BH₃⁷⁺ as an irregular planar cluster: a lower bound from the local energy of a combination of Slater functions

An electron moves around these fixed nuclei, with positions (x, y, z) in bohr:
  1: charge 5 at (0, 0, 0)
  2: charge 1 at (−0.34, −0.06, 0)
  3: charge 1 at (0.07, −0.24, 0)
  4: charge 1 at (−0.25, −0.3, 0)
E is the ground-state energy. In atomic units, without the constant repulsion between the nuclei, H = −∇²/2 + V, where V is the sum over the nuclei of −(charge)/(distance from the nucleus). Write Δ for ∇².
A variational calculation with many Gaussians gives E ≈ −21.355 (computed). The task is to prove a lower bound without a basis set.

Terms that are alike share a coefficient, and are written as sums:
  Σ is over all the nuclei
  Σ_A is over nucleus 1
  Σ_D is over nucleus 4
  Σ_K is over the pair (1, 3), 0.25 apart
  Σ_L is over the pair (2, 4), 0.26 apart
  Σ_M is over the pair (1, 2), 0.35 apart
  Σ_N is over the pair (3, 4), 0.33 apart
  Σ_O is over the pair (1, 4), 0.39 apart
Inside a sum, a is the electron's distance from the first nucleus and b from the second. So |∇a| = 1 and Δa = 2/a, and c = ∇a·∇b is the cosine of the angle between the directions to the two nuclei. Also r² = x² + y² + z².

For a positive function P, which may have cusps but no kink across a surface, the local energy of φ = P is
  W = Hφ/φ = V − ΔP/(2P).
For any state ψ, integration by parts gives ⟨ψ|H − W|ψ⟩ = ∫|∇ψ − ψ∇φ/φ|²/2 ≥ 0, so E ≥ inf W (Barta's inequality). If P is a linear combination of fixed functions, W ≥ a given bound is one linear constraint on the coefficients for each point, so the best bound comes from linear programs, and needs no integrals. Only a few constraints are active. Adding a multiple of f to P changes W at the rate ((V − W)f − Δf/2)/P. The sum of these rates, weighted by the active constraints' Lagrange multipliers, is the rate at which the best bound starts to change, so it gives the coefficient's sign. The exception is an f that outgrows P far away, as a negative coefficient would then make P negative. Limits are for ε → 0⁺. Where W diverges, the constraint is that its leading coefficient is not negative, and the rates are those of that coefficient. The rates use the printed coefficients. Multipliers and optimized values are only computed. The multipliers add up to 1, apart from those where W diverges, and negligible ones are left out. “Proved” means that P > 0 and W ≥ the bound were verified for all configurations by interval arithmetic on boxes, with 1/r as a coordinate far away, and with each pole bounded through its coefficient. Proved bounds are rounded down, and the gaps and their percentages come from the bounds and E as printed.

Far away, W tends to −k²/2 if P falls off as exp(−kr), so the bound can only approach E if k ≤ √(−2E) ≈ 6.54. Start with equal orbitals on all the nuclei, P = Σ(exp(−5.8a)). At a nucleus, W has a pole with coefficient 5.8/P minus the charge. For one nucleus of each kind:
  nucleus 1: P ≈ 1.473, coefficient −1.062
  nucleus 2: P ≈ 1.436, coefficient 3.039
  nucleus 3: P ≈ 1.460, coefficient 2.973
  nucleus 4: P ≈ 1.481, coefficient 2.916
A negative pole leaves W unbounded below, so this gives no bound.

Each new term comes from a scan of simple ones, with exponents and constants sized from the variational calculation. Every candidate in turn is added, with all the coefficients roughly optimized, and is set aside if that fails or makes them very large. One of the rest is picked by how close its bound comes to the computed E, with a penalty for a long formula. The other candidates shown are sampled afterwards, favouring those that gain, but leaving out any that beat it or nearly tie. Pairs of the candidates shown are tried too, though some may be skipped. A pair is kept only if it looks clearly better than those tried that include the term picked and have no tiny coefficient. The search also tries dropping a term that it added earlier. These tries are reported only when they are adopted.

Round 1. About 180 candidates are tried for a term βf, including these:
  f = Σ_L((a² − b²) exp(−10a)), Δf = Σ_L((−60a + 20b²/a + 100a² − 100b² + 40bc) exp(−10a)).
  f = Σ_A(exp(−5.8a)/(1 + a)), Δf = Σ_A((−11.6/(a(1 + a)) + 33.64/(1 + a) − 2/(a(1 + a)²) + 11.6/(1 + a)² + 2/(1 + a)³) exp(−5.8a)).
  f = Σ_L((a − b)² exp(−2.9a − 2.9b)), Δf = Σ_L((4(a − b)/a − 5.8(a − b)²/a − 4(a − b)/b − 5.8(a − b)²/b + 4(1 − c) + 16.82(1 + c)(a − b)²) exp(−2.9a − 2.9b)).
  f = Σ_O(exp(−5.8a)/(1 + b)), Δf = Σ_O((−11.6/(a(1 + b)) + 33.64/(1 + b) − 2/(b(1 + b)²) + 11.6c/(1 + b)² + 2/(1 + b)³) exp(−5.8a)).
  f = Σ_K((a − b)² exp(−2.9a − 2.9b)), Δf = Σ_K((4(a − b)/a − 5.8(a − b)²/a − 4(a − b)/b − 5.8(a − b)²/b + 4(1 − c) + 16.82(1 + c)(a − b)²) exp(−2.9a − 2.9b)).
  f = Σ_M(exp(−2.9a − 2.9b)), Δf = Σ_M((−5.8/a − 5.8/b + 16.82(1 + c)) exp(−2.9a − 2.9b)).
  f = Σ_L((b² − a²) exp(−10b)), Δf = Σ_L((20a²/b − 60b − 100a² + 40ac + 100b²) exp(−10b)).
With all the coefficients optimized again:
  f | best β | bound
  Σ_L((a² − b²) exp(−10a)) | no bound
  Σ_A(exp(−5.8a)/(1 + a)) | 7.1 | −28.2
  Σ_L((a − b)² exp(−2.9a − 2.9b)) | no bound
  Σ_O(exp(−5.8a)/(1 + b)) | 9.4 | −24.1
  Σ_K((a − b)² exp(−2.9a − 2.9b)) | 8.8 | −49.9
  Σ_M(exp(−2.9a − 2.9b)) | −2.0 | −82.6
  Σ_L((b² − a²) exp(−10b)) | no bound
Keep Σ_O(exp(−5.8a)/(1 + b)), so that P = Σ(exp(−5.8a)) + β Σ_O(exp(−5.8a)/(1 + b)).
With β = 9, E ≥ −24.2 is proved, which leaves a gap of 2.8 to the computed E.
At the optimum, the active constraint is:
  (1) (0.08, −0.12, 0), 0.12 from nucleus 3: multiplier 1

Round 2. About 180 candidates are tried for a term γf, including these:
  f = exp(−10√(0.05 + r²)), Δf = (100r²/(0.05 + r²) + 10r²/((0.05 + r²)√(0.05 + r²)) − 30/√(0.05 + r²)) exp(−10√(0.05 + r²)).
  f = Σ_K(exp(−1.16a − 4.64b)), Δf = Σ_K((−2.32/a − 9.28/b + 1.3456(17 + 8c)) exp(−1.16a − 4.64b)).
  f = Σ_M((a + b)² exp(−2.9a − 2.9b)), Δf = Σ_M((4(a + b)/a − 5.8(a + b)²/a + 4(a + b)/b − 5.8(a + b)²/b + 4(1 + c) − 23.2(1 + c)(a + b) + 16.82(1 + c)(a + b)²) exp(−2.9a − 2.9b)). It outgrows P far away, so γ ≥ 0.
  f = Σ_K((a − b)² exp(−2.9a − 2.9b)).
  f = Σ_K(b² exp(−5.8a)), Δf = Σ_K((6 − 11.6b²/a + 33.64b² − 23.2bc) exp(−5.8a)). It outgrows P far away, so γ ≥ 0.
With all the coefficients optimized again:
  f | rate at (1) | best γ | bound
  exp(−10√(0.05 + r²)) | 0.22 | 4.2 | −23.39
  Σ_K(exp(−1.16a − 4.64b)) | 1.9 | 0.32 | −23.63
  Σ_M((a + b)² exp(−2.9a − 2.9b)) | −0.31 | no gain (meaning under about 1% of what is left to gain)
  Σ_K((a − b)² exp(−2.9a − 2.9b)) | −0.41 | −2.2 | −23.54
  Σ_K(b² exp(−5.8a)) | −0.45 | no gain
Keep exp(−10√(0.05 + r²)), so that P = Σ(exp(−5.8a)) + β Σ_O(exp(−5.8a)/(1 + b)) + γ exp(−10√(0.05 + r²)).
With γ = 4 and β = 9, E ≥ −23.5 is proved, which leaves a gap of 2.1.
At the optimum, the active constraints are:
  (1) (−0.17, −0.08, 0.26), 0.31 from nucleus 2: multiplier 0.72
  (2) (0.07, −0.14, 0), 0.10 from nucleus 3: multiplier 0.28

Round 3. So far k = 5.8. Try other values in P = Σ(exp(−ka)) + β Σ_O(exp(−ka)/(1 + b)) + γ exp(−10√(0.05 + r²)), optimizing the coefficients for each:
  k = 4.7: −29.79
  k = 5.2: −25.44
  k = 5.6: −23.78
  k = 5.8: −23.39
  k = 6.1: −24.02
  k = 6.5: −25.31
So k stays at 5.8.

Round 4. About 180 candidates are tried for a term δf, including these:
  f = Σ_N(b² exp(−5.8a)), Δf = Σ_N((6 − 11.6b²/a + 33.64b² − 23.2bc) exp(−5.8a)). It outgrows P far away, so δ ≥ 0.
  f = Σ_D(exp(−5.8a)/(1 + a)), Δf = Σ_D((−11.6/(a(1 + a)) + 33.64/(1 + a) − 2/(a(1 + a)²) + 11.6/(1 + a)² + 2/(1 + a)³) exp(−5.8a)).
  f = Σ_D(exp(−5.8a)/(0.2 + a)), Δf = Σ_D((−11.6/(a(0.2 + a)) + 33.64/(0.2 + a) − 2/(a(0.2 + a)²) + 11.6/(0.2 + a)² + 2/(0.2 + a)³) exp(−5.8a)).
  f = Σ_D(a³ exp(−5.8a)), Δf = Σ_D((12a − 46.4a² + 33.64a³) exp(−5.8a)). It outgrows P far away, so δ ≥ 0.
With all the coefficients optimized again:
  f | rates at (1), (2) | weighted sum | best δ | bound
  Σ_N(b² exp(−5.8a)) | −0.053, 0.15 | 0.0038 | no gain
  Σ_D(exp(−5.8a)/(1 + a)) | −0.22, −0.61 | −0.33 | −0.74 | −23.15
  Σ_D(exp(−5.8a)/(0.2 + a)) | −1.4, −1.8 | −1.5 | −0.087 | −23.26
  Σ_D(a³ exp(−5.8a)) | −0.0013, −0.032 | −0.0099 | no gain
Keep Σ_D(exp(−5.8a)/(1 + a)), so that P = Σ(exp(−5.8a)) + β Σ_O(exp(−5.8a)/(1 + b)) + γ exp(−10√(0.05 + r²)) + δ Σ_D(exp(−5.8a)/(1 + a)).
With δ = −0.7, γ = 3 and β = 9, E ≥ −23.18 is proved, which leaves a gap of 1.8.
At the optimum, the active constraints are:
  (1) (−0.15, −0.13, 0.26), 0.33 from nuclei 1, 2 and 4: multiplier 0.72
  (2) (0.09, −0.12, 0), 0.12 from nucleus 3: multiplier 0.28
  (3) (ε − 0.25, −0.3, 0), on nucleus 4: the coefficient of 1/ε in W, multiplier 0.089

Round 5. About 180 candidates are tried for a term ηf, including these:
  f = Σ_L(exp(−5.8b)/(0.2 + a)), Δf = Σ_L((−11.6/(b(0.2 + a)) + 33.64/(0.2 + a) − 2/(a(0.2 + a)²) + 11.6c/(0.2 + a)² + 2/(0.2 + a)³) exp(−5.8b)).
  f = Σ_M(ab exp(−10a − 10b)), Δf = Σ_M((2a/b + 2b/a − 20a(2 + c) − 20b(2 + c) + 2c + 200ab(1 + c)) exp(−10a − 10b)).
  f = Σ_O((a − b) exp(−5.8a)), Δf = Σ_O((2/a − 11.6(a − b)/a − 2/b + 11.6(c − 1) + 33.64(a − b)) exp(−5.8a)).
  f = Σ_M(ab exp(−5a − 5b)), Δf = Σ_M((2a/b + 2b/a − 10a(2 + c) − 10b(2 + c) + 2c + 50ab(1 + c)) exp(−5a − 5b)).
With all the coefficients optimized again:
  f | rates at (1), (2), (3) | weighted sum | best η | bound
  Σ_L(exp(−5.8b)/(0.2 + a)) | −1.0, −1.3, 5.9 | −0.56 | −0.069 | −23.11
  Σ_M(ab exp(−10a − 10b)) | −0.0019, −0.00056, −0.00010 | −0.0015 | no gain
  Σ_O((a − b) exp(−5.8a)) | 0.40, 0.12, 0.033 | 0.32 | 0.91 | −22.90
  Σ_M(ab exp(−5a − 5b)) | 0.038, −0.0046, −0.0025 | 0.026 | 15 | −22.88
Keep Σ_M(ab exp(−5a − 5b)), so that P = Σ(exp(−5.8a)) + β Σ_O(exp(−5.8a)/(1 + b)) + γ exp(−10√(0.05 + r²)) + δ Σ_D(exp(−5.8a)/(1 + a)) + η Σ_M(ab exp(−5a − 5b)).
With η = 15, δ = −0.7, γ = 5 and β = 8.6, E ≥ −22.92 is proved, which leaves a gap of 1.6.

In all, P = Σ(exp(−5.8a)) + 8.6 Σ_O(exp(−5.8a)/(1 + b)) + 5 exp(−10√(0.05 + r²)) − 0.7 Σ_D(exp(−5.8a)/(1 + a)) + 15 Σ_M(ab exp(−5a − 5b))
gives E ≥ −22.92. The gap is 7.3% of the binding energy, −E.